Stretching zero-point energy of difluoromethanol

Consider the 5 bonds of difluoromethanol (SMILES OC(F)F), with the dihedral H–C–O–H near 180°, leaving out all other motion: 1 and 2 are C–F (1.359 Å, a = 2.11 Å⁻¹); 3 is C–O (1.350 Å, a = 2.1 Å⁻¹); 4 is C–H (1.101 Å, a = 1.92 Å⁻¹); 5 is O–H (0.971 Å, a = 2.32 Å⁻¹). With Δrᵢ a bond's extension and aᵢ its Morse parameter, let xᵢ = aᵢΔrᵢ ∈ ℝ, pᵢ = −i∂/∂xᵢ and yᵢ = 1 − exp(−xᵢ). Wilson's kinetic matrix and B3LYP/def2-SVP force constants, rounded and without couplings under 0.4%, give symmetric matrices g and f. In cm⁻¹, H = p·gp + y·fy, with

p·gp = 10.2(p₁² + p₂²) + 10.8p₃² + 66.8p₄² + 95.7p₅² − 3.4p₁p₂ − 4.5(p₁p₃ + p₂p₃) − 3.8(p₁p₄ + p₂p₄) − 3.7p₃p₄ − 3.3p₃p₅,
y·fy = 33100(y₁² + y₂²) + 39300y₃² + 36800y₄² + 37500y₅² + 9300y₁y₂ + 9600(y₁y₃ + y₂y₃) + 2400(y₁y₄ + y₂y₄) − 390(y₁y₅ + y₂y₅) + 2300y₃y₄ + 1000y₃y₅ − 310y₄y₅.

Bound its lowest eigenvalue E. All claims are about this model, not about experiment.

Bounds, including any figure marked "at least", are rounded outwards (lower ones down, upper ones up); within lower bounds, ε and d·η/2 are rounded up, and the bonds' energies down. The percentages below come from the printed numbers.

Uncoupled, each bond would be a Morse oscillator with energy √(gᵢᵢfᵢᵢ) − gᵢᵢ/4, in all 2·578.501 + 648.791 + 1551.178 + 1870.475 = 5227.446. Since |2gᵢⱼpᵢpⱼ| ≤ ε(gᵢᵢpᵢ² + gⱼⱼpⱼ²) for ε = |gᵢⱼ|/√(gᵢᵢgⱼⱼ), and likewise for f, paying for the cross terms leaves the shares (0.545, 0.545, 0.449, 0.785, 0.948) of the gᵢᵢ and (0.684, 0.684, 0.687, 0.894, 0.969) of the fᵢᵢ. So E ≥ 2·353.37 + 360.62 + 1300.34 + 1792.99 = 4160.69, and with one quantum in bond 1 the next level is at least 4859.1.

Completing a square with any vector field F(x) gives p·gp ≥ div F − F·g⁻¹F. Take F = N(y − η) for a matrix N with diagonal d, so that div F = Σdᵢ(1 − yᵢ), and put η = f⁻¹d/2. What remains is a quadratic form, and

E ≥ tr N − d·η/2 whenever f − Nᵀg⁻¹N ⪰ 0.

For N = diag(474.9, 474.9, 508.5, 1467.4, 1854.5) that matrix has the pivots 8390, 8250, 10600, 1430, 0.793, and E ≥ 4780.2 − 40.95. The choice N = √(gf) makes the matrix vanish. Its trace is half the sum of the harmonic frequencies 1034.6, 1163.7, 1305.8, 3131.7, 3788.6, which before their rounding is at least 5212.16. It has d = (561.15, 561.15, 630.06, 1565.67, 1894.13) and η = (0.00619, 0.00619, 0.00557, 0.0208, 0.0253), whose unrounded values give d·η/2 ≤ 45.51.

From above, take the product of exp(−bᵢ(1 − mᵢ)xᵢ + bᵢyᵢ), with b = (56.97, 56.97, 60.32, 23.47, 19.8) and means ⟨y⟩ = m = (0.00643, 0.00643, 0.00579, 0.0208, 0.0253). Its energy is 2592.25 (kinetic) + 2591.83 (variances) + 45.85 (m·fm). Ritz's method multiplies it by polynomials in y. Each distance below is to the best opposite bound, 5166.65 or 5166.90, relative to the anharmonic correction 45.51.

method | bound | distance | time
N diagonal | ≥ 4739.25 | 940% | 30 ms
N on bonds that meet (19 entries) | ≥ 5159.5 | 16% | 40 ms
N full (25 entries) | ≥ 5166.65 | 0.55% | 20 ms
degree 0 (1 function) | ≤ 5230.0 | 139% | 40 ms
degree 2 (21 functions) | ≤ 5170.7 | 8.9% | 40 ms
degree 4 (126 functions) | ≤ 5167.15 | 1.1% | 50 ms
degree 6 (462 functions) | ≤ 5166.91 | 0.57% | 60 ms
degree 8 (1287 functions) | ≤ 5166.90 | 0.55% | 80 ms

Temple's inequality cannot start, since 4859.1 is 308 below the trial energy. So 5166.65 ≤ E ≤ 5166.90 for difluoromethanol, and the uncoupled value is too high by at least 60.

Forcing some entries of N to zero, and maximizing its trace again, shows what the 5 kinds of pair with the largest |NᵢⱼNⱼᵢ| are worth; the loss is the fall in the lower bound. Couplings are relative to the geometric mean of the diagonal, and the correlation of the y's is the Ritz state's.

pairs | bonds | in g | in f | correlation | loss
(1,3) (2,3) | C–F, C–O | −0.214 | 0.133 | −0.167 | 100
(1,2) | C–F, C–F | −0.167 | 0.140 | −0.149 | 33
(3,4) | C–O, C–H | −0.069 | 0.030 | −0.042 | 32
(3,5) | C–O, O–H | −0.051 | 0.013 | −0.029 | 20
(1,5) (2,5) | C–F, O–H | 0 | −0.006 | 0.002 | 1.9

For other masses, recalculate the full N, and the Ritz value at degree 8 with b and m adapted to the new g. A deuteron on bond 4 makes g₄₄ = 35.99 and 4752.78 ≤ E ≤ 4753.04. A deuteron on bond 5 makes g₅₅ = 50.72 and 4662.10 ≤ E ≤ 4662.34. In this model deuterium therefore prefers bond 5 (O–H), by at least 90 cm⁻¹.

Gaps and ratios use the printed bounds unless stated. Intermediate decimals and uncertified values are each rounded from full precision. The final lower bound is that of the full N, kept to eight decimals.